Weighted clusters for the spin-1/2 Heisenberg model on a bond-depleted body-centred cubic lattice, J = (1, 1, 1, 1)

Spins 1/2 sit on an infinite body-centred cubic lattice with 1/8 of its bonds removed. Its 3D cell has four sites (A1 to A4), and A2(−1,−1,−1) is A2 shifted by (−1,−1,−1) cells. Each cell's 14 bonds form four symmetry classes:
class 1, J₁ = 1: A1–A2, A1–A2(−1,−1,−1), A3–A4, A3–A4(1,1,1) (making chains)
class 2, J₂ = 1: A1–A4(0,0,−1), A1–A4(1,1,0), A2–A3(−1,0,0), A2–A3(0,1,1) (making chains)
class 3, J₃ = 1: A1–A4, A1–A4(0,1,0), A2–A3, A2–A3(0,1,0) (making chains)
class 4, J₄ = 1: A1–A2(0,0,−1), A3–A4(1,0,0) (making dimers)
H = Σ J Sᵢ·Sⱼ counts each bond once, with ħ = 1. Bound the ground-state energy per site, e.

Bounds are rounded outwards (lower ones down, upper ones up), and a tiny safety margin can shift even round values. Gaps and percentages come from the printed numbers.

Let c₁, c₂, c₃, c₄ be the means of ⟨S·S⟩ over each class. Then e = c₁ + c₂ + c₃ + 0.5 c₄. Adding angular momenta shows 2c₁ + 2c₂ + 2c₃ + c₄ ≥ −9/4 on a seven-arm star (A1, A2, A4, A2(0,0,−1), A4(0,1,0), A4(0,0,−1), A4(1,1,0), A2(−1,−1,−1)). Multiplying by 0.5 gives e ≥ −1.1250.

Any state bounds e from above. These repeat a unit along the given cell vectors, perhaps with commuting or disjoint gates on top, so that interval arithmetic can evaluate them on the infinite lattice.
optimized unit | repeated by | e ≤
four unentangled spins | (1,0,0) (0,1,0) (0,0,1) | −0.875 + 10⁻⁶
four spins with 14 commuting gates exp(−iθSᶻSᶻ), one a bond, in local axes | (1,0,0) (0,1,0) (0,0,1) | −1.0085
one 16-site cluster | (2,2,2) (1,0,−1) (0,1,0) | −0.9540
one 16-site cluster joined by four 4-site gates | (2,2,2) (1,0,−1) (0,1,0) | −0.9927

For Anderson's cluster bound, spread one cell's total couplings, 4 for c₁, 4 for c₂, 4 for c₃ and 2 for c₄, over the matching terms in a cluster, to make an operator W. Averaged over its symmetry copies, ⟨W⟩ = 4e in the ground state, so e ≥ λ/4 for its lowest eigenvalue λ. The weights can be tuned, and other terms added with weights that cancel over equivalent places, since neither changes that average. These are six of 49 clusters tried with tuned weights, each the best trade-off of bound and simplicity in its size range, except IV, picked as a weaker contrast:
I, a square with two of its 18 neighbours: A1, A2, A3, A4, A1(0,0,1), A3(−1,0,0)
II, a square with four of its 18 neighbours: A1, A2, A3, A4, A1(0,0,1), A3(−1,0,0), A1(−1,−1,0), A3(0,1,1)
III, a class-3 bond with eight of its twelve neighbours and one further site: A1, A4, A3(−1,0,0), A4(0,1,0), A2, A2(−1,−1,−1), A3, A3(−1,−1,−1), A1(0,0,1), A1(−1,−1,0), A2(0,−1,−1)
IV, a square with eight of its 16 neighbours: A1, A2(0,0,−1), A3(0,1,0), A4(1,1,0), A2, A3(0,0,−1), A4(0,1,0), A1(1,1,0), A4(0,0,−1), A2(1,1,0), A3(−1,0,−1), A1(1,1,1)
V, a class-3 bond with ten of its twelve neighbours and one further site: A1, A4, A3(−1,0,0), A1(0,−1,0), A2, A2(−1,−1,−1), A3, A3(−1,−1,−1), A2(0,−1,−1), A1(0,0,1), A1(−1,−1,0), A4(0,0,−1), A4(1,1,0)
VI, a class-4 bond with its twelve neighbours and two further sites: A1, A2(0,0,−1), A3(0,0,−1), A4(0,1,0), A4, A3(0,1,−1), A3(−1,0,0), A4(1,1,−1), A3(0,1,0), A4(0,0,−1), A3(−1,0,−1), A4(1,1,0), A2, A1(0,0,−1), A1(1,1,0), A2(−1,−1,−1)

The table has certified lower bounds on e, with the number of free weights in brackets. The gap is from a row's best bound to the best trial state's energy, relative to that energy's magnitude, 1.0085.
cluster | sites | bonds by class | equal weights | tuned weights | added pair terms | added four-site terms | gap | seconds
I | 6 | 2+2+2+2 | −1.3371 | none free | −1.3371 (1) | none free | 33% | <0.1
II | 8 | 2+4+2+2 | −1.2558 | −1.2553 (1) | −1.2444 (4) | −1.2442 (10) | 23% | 0.1
III | 11 | 4+6+4+3 | −1.2621 | −1.1872 (6) | −1.1811 (14) | −1.1810 (49) | 17% | 5
IV | 12 | 8+6+4+4 | −1.2978 | −1.2271 (3) | −1.2166 (5) | −1.2138 (53) | 20% | 2
V | 13 | 4+8+4+4 | −1.2164 | −1.1251 (8) | −1.1251 (24) | not run | 12% | 2
VI | 16 | 8+8+8+5 | −1.2307 | −1.1216 (6) | −1.1141 (13) | not run | 10% | 19
On VI, tuned weights close 49% of the gap from −1.2307 and added pair terms 3.4%. The 11 sites of III beat the 12 of IV by 0.0328.

Number the sites of V from 1 to 13. Each row's terms share its weight evenly.
for | terms | equal weight | mean in a ground state of that W | tuned weight
c₁ | 1–5, 1–6 | 2 | −0.336 | 0
c₁ | 2–7, 2–8 | 2 | −0.333 | 4
c₂ | 1–12, 1–13 | 1 | −0.358 | 0
c₂ | 2–10, 2–11 | 1 | −0.273 | 4
c₂ | 3–5, 3–6 | 1 | −0.329 | 0
c₂ | 7–9, 8–9 | 1 | −0.339 | 0
c₃ | 1–2 | 1 | −0.297 | 2
c₃ | 2–4 | 1 | −0.357 | 2
c₃ | 5–7, 6–8 | 2 | −0.431 | 0
c₄ | 2–3 | 0.5 | −0.280 | 2
c₄ | 4–9 | 0.5 | −0.465 | 0
c₄ | 5–10, 6–11 | 1 | −0.340 | 0
Equal weights let c₃ be −0.431 on 5–7 but −0.297 on the equivalent 1–2. Tuning gives these two terms the weights 0 and 2.0, and both means become −0.322 in a mixture of the tuned W's lowest states. For total Sᶻ = 7/2, 9/2, 11/2, 13/2, W's lowest levels are −4.5000, −4.5000, −4.5000, 3.5000, and no other sector goes below the least of them. With these rounded weights, interval Cholesky factorization proves W ≥ −4.5001, so e ≥ −1.1251.

The best lower bound is the table's entry for VI with added pair terms, whose certificate isn't printed. So −1.1141 ≤ e ≤ −1.0085, which is 0.1335 to 0.2391 below the unentangled state's −0.875. Quantum Monte Carlo on 864 sites at temperature 1/40 gives an uncertified −1.0268 ± 0.0002, 83% of the way from the lower bound to the upper.
uncertified mean | optimum of cluster VI | best trial state | difference × coefficient in e
c₁ | −0.3183 | −0.2881 | 0.0302
c₂ | −0.3198 | −0.2881 | 0.0317
c₃ | −0.3189 | −0.2881 | 0.0308
c₄ | −0.3143 | −0.2881 | 0.0131
The last column adds up to 0.1058, which differs from cluster VI's gap of 0.1056 owing to rounding.

Retuning cluster V, without added terms, at other values of J₄ gives these bounds, beside its uncertified means:
J₄ | e ≥ | c₁ | c₂ | c₃ | c₄
0.25 | −1.0188 | −0.33 | −0.33 | −0.33 | −0.24
0.5 | −1.0510 | −0.33 | −0.33 | −0.33 | −0.27
0.75 | −1.0864 | −0.33 | −0.32 | −0.33 | −0.30
1.25 | −1.1668 | −0.32 | −0.32 | −0.32 | −0.35
1.5 | −1.2116 | −0.31 | −0.31 | −0.31 | −0.37
2 | −1.3101 | −0.30 | −0.29 | −0.30 | −0.42
Used as a trial state at another J₄, the original ground state has energy e + (0.5 c₄)(J₄ − 1), which can't be below that row's bound. Since e ≤ −1.0085, J₄ = 2 gives c₄ ≥ (−1.3101 + 1.0085)/0.5 ≥ −0.604 and J₄ = 0.25 gives c₄ ≤ (−1.0188 + 1.0085)/(−0.375) ≤ 0.028.